Low levels of a power plus a logarithm, bounded by tangent power laws

In the continuum in three dimensions, H = −∇² + V(r) (ħ = 1, mass ½), with V(r) = r² + ln r. A level (n,ℓ) has n radial nodes and angular momentum ℓ. Bound (0,0), (0,1), (0,2), (1,1), (2,0), (1,2), (0,4), (1,3) and (3,0), with errors relative to each level's kinetic energy.

Bounds are rounded outwards (lower ones down, upper ones up). Errors and gaps come from the printed numbers.

Here V′ = 1/r + 2r is positive, and V″ = 2 − 1/r². If V is a convex function of h(r), each tangent c + a h lies below V and bounds every level from below, by min–max. Concavity gives upper bounds. Any contact radius t is valid. The tables round the best t, and give the tangent's a and c, the level in the potential a h, and the bound that results. Errors are measured from the middle of the node count's intervals, in the last table.

For h = −1/r, rV″ + 2V′ = 1/r + 6r is positive, so V is convex in h. Then a = t + 2t³ and c = 1 + 3t² + ln(t). The Coulomb levels give E ≥ c − 0.25a²/N², with N = n + ℓ + 1. This is best where t³V′ = t² + 2t⁴ equals 2N².
level | N | t | a | c | level of a h | lower | error
(0,0) | 1 | 0.88 | 2.243 | 3.195 | −1.258 | 1.93 | 59%
(0,1) | 2 | 1.33 | 6.0353 | 6.592 | −2.277 | 4.31 | 37%
(0,2) | 3 | 1.66 | 10.809 | 9.774 | −3.245 | 6.52 | 27%
(1,1) | 3 | 1.66 | 10.809 | 9.774 | −3.245 | 6.52 | 63%
(2,0) | 3 | 1.66 | 10.809 | 9.774 | −3.245 | 6.52 | 87%
(1,2) | 4 | 1.94 | 16.543 | 12.953 | −4.276 | 8.67 | 52%
(0,4) | 5 | 2.2 | 23.496 | 16.308 | −5.521 | 10.78 | 18%
(1,3) | 5 | 2.2 | 23.496 | 16.308 | −5.521 | 10.78 | 45%
(3,0) | 4 | 1.94 | 16.543 | 12.953 | −4.276 | 8.67 | 91%

For h = r², rV″ − V′ = −2/r is negative, so V is concave in h. Then a = 0.5/t² + 1 and c = ln(t) − 0.5. The oscillator gives E ≤ c + M√a, with M = 4n + 2ℓ + 3. This is best where t³V′ = t² + 2t⁴ equals 0.5M².
level | M | t | a | c | level of a h | upper | error
(0,0) | 3 | 1.13 | 1.392 | −0.378 | 3.539 | 3.17 | 11%
(0,1) | 5 | 1.5 | 1.2222 | −0.095 | 5.528 | 5.44 | 4.2%
(0,2) | 7 | 1.81 | 1.15262 | 0.0933 | 7.5152 | 7.609 | 2.0%
(1,1) | 9 | 2.1 | 1.1134 | 0.242 | 9.497 | 9.74 | 4.3%
(2,0) | 11 | 2.3 | 1.0945 | 0.333 | 11.508 | 11.85 | 5.3%
(1,2) | 11 | 2.3 | 1.0945 | 0.333 | 11.508 | 11.85 | 2.9%
(0,4) | 11 | 2.3 | 1.094518 | 0.33291 | 11.50811 | 11.842 | 0.84%
(1,3) | 13 | 2.5 | 1.0800 | 0.416 | 13.510 | 13.93 | 2.0%
(3,0) | 15 | 2.7 | 1.0686 | 0.493 | 15.506 | 16.00 | 4.0%

For h = ln r, rV″ + V′ = 4r is positive, so V is convex in h. Then a = 1 + 2t² and c = t² − 2t² ln(t). By scaling, E ≥ c + a[ε − ½ ln a], where ε is a node-count bound for −∇² + ln r.
level | ε | t | a | c | level of a h | lower | error
(0,0) | 1.0443 | 1 | 3.000 | 1.000 | 1.485 | 2.48 | 28%
(0,1) | 1.6411 | 1.41 | 4.976 | 0.622 | 4.174 | 4.79 | 19%
(0,2) | 2.0133 | 1.72 | 6.917 | −0.250 | 7.237 | 6.98 | 15%
(1,1) | 2.1509 | 1.86 | 7.919 | −0.834 | 8.840 | 8.00 | 32%
(2,0) | 2.2896 | 2 | 9.0000 | −1.545 | 10.719 | 9.17 | 41%
(1,2) | 2.3874 | 2.1 | 9.8200 | −2.134 | 12.228 | 10.09 | 28%
(0,4) | 2.4971 | 2.2 | 10.680 | −2.7923 | 14.0219 | 11.22 | 10%
(1,3) | 2.5797 | 2.3 | 11.580 | −3.5222 | 15.6916 | 12.16 | 24%
(3,0) | 2.5957 | 2.3 | 11.580 | −3.522 | 15.877 | 12.35 | 43%

A validated node count gives the true levels. They are shown with the gap between the best bounds above, the uncertified kinetic energy and mean radius, and the local power 1 + rV″/V′ there:
level | E between | envelope gap | ⟨T⟩ | ⟨r⟩ | power
(0,0) | 2.971 and 2.972 | 39% | 1.77 | 1.03 | 1.36
(0,1) | 5.324 and 5.325 | 24% | 2.76 | 1.43 | 1.61
(0,2) | 7.5325 and 7.5326 | 17% | 3.76 | 1.74 | 1.72
(1,1) | 9.536 and 9.537 | 37% | 4.76 | 1.90 | 1.76
(2,0) | 11.543 and 11.544 | 47% | 5.75 | 2.07 | 1.79
(1,2) | 11.682 and 11.683 | 31% | 5.76 | 2.14 | 1.80
(0,4) | 11.7936 and 11.7937 | 11% | 5.76 | 2.24 | 1.82
(1,3) | 13.795 and 13.796 | 26% | 6.76 | 2.36 | 1.84
(3,0) | 15.689 and 15.690 | 47% | 7.75 | 2.43 | 1.84

Of the eight steps between these levels in order of energy, the envelopes prove (0,0) < (0,1), (0,1) < (0,2), (0,2) < (1,1) and (0,4) < (1,3). Convexity in −1/r itself (Baumgartner–Grosse–Martin) puts (1,1) above (0,2), (2,0) above (1,1) and (1,3) above (0,4), in fact by 2.0, 2.0 and 2.0. Concavity in r² puts (2,0) below (1,2) and (1,2) below (0,4), in fact by 0.14 and 0.11.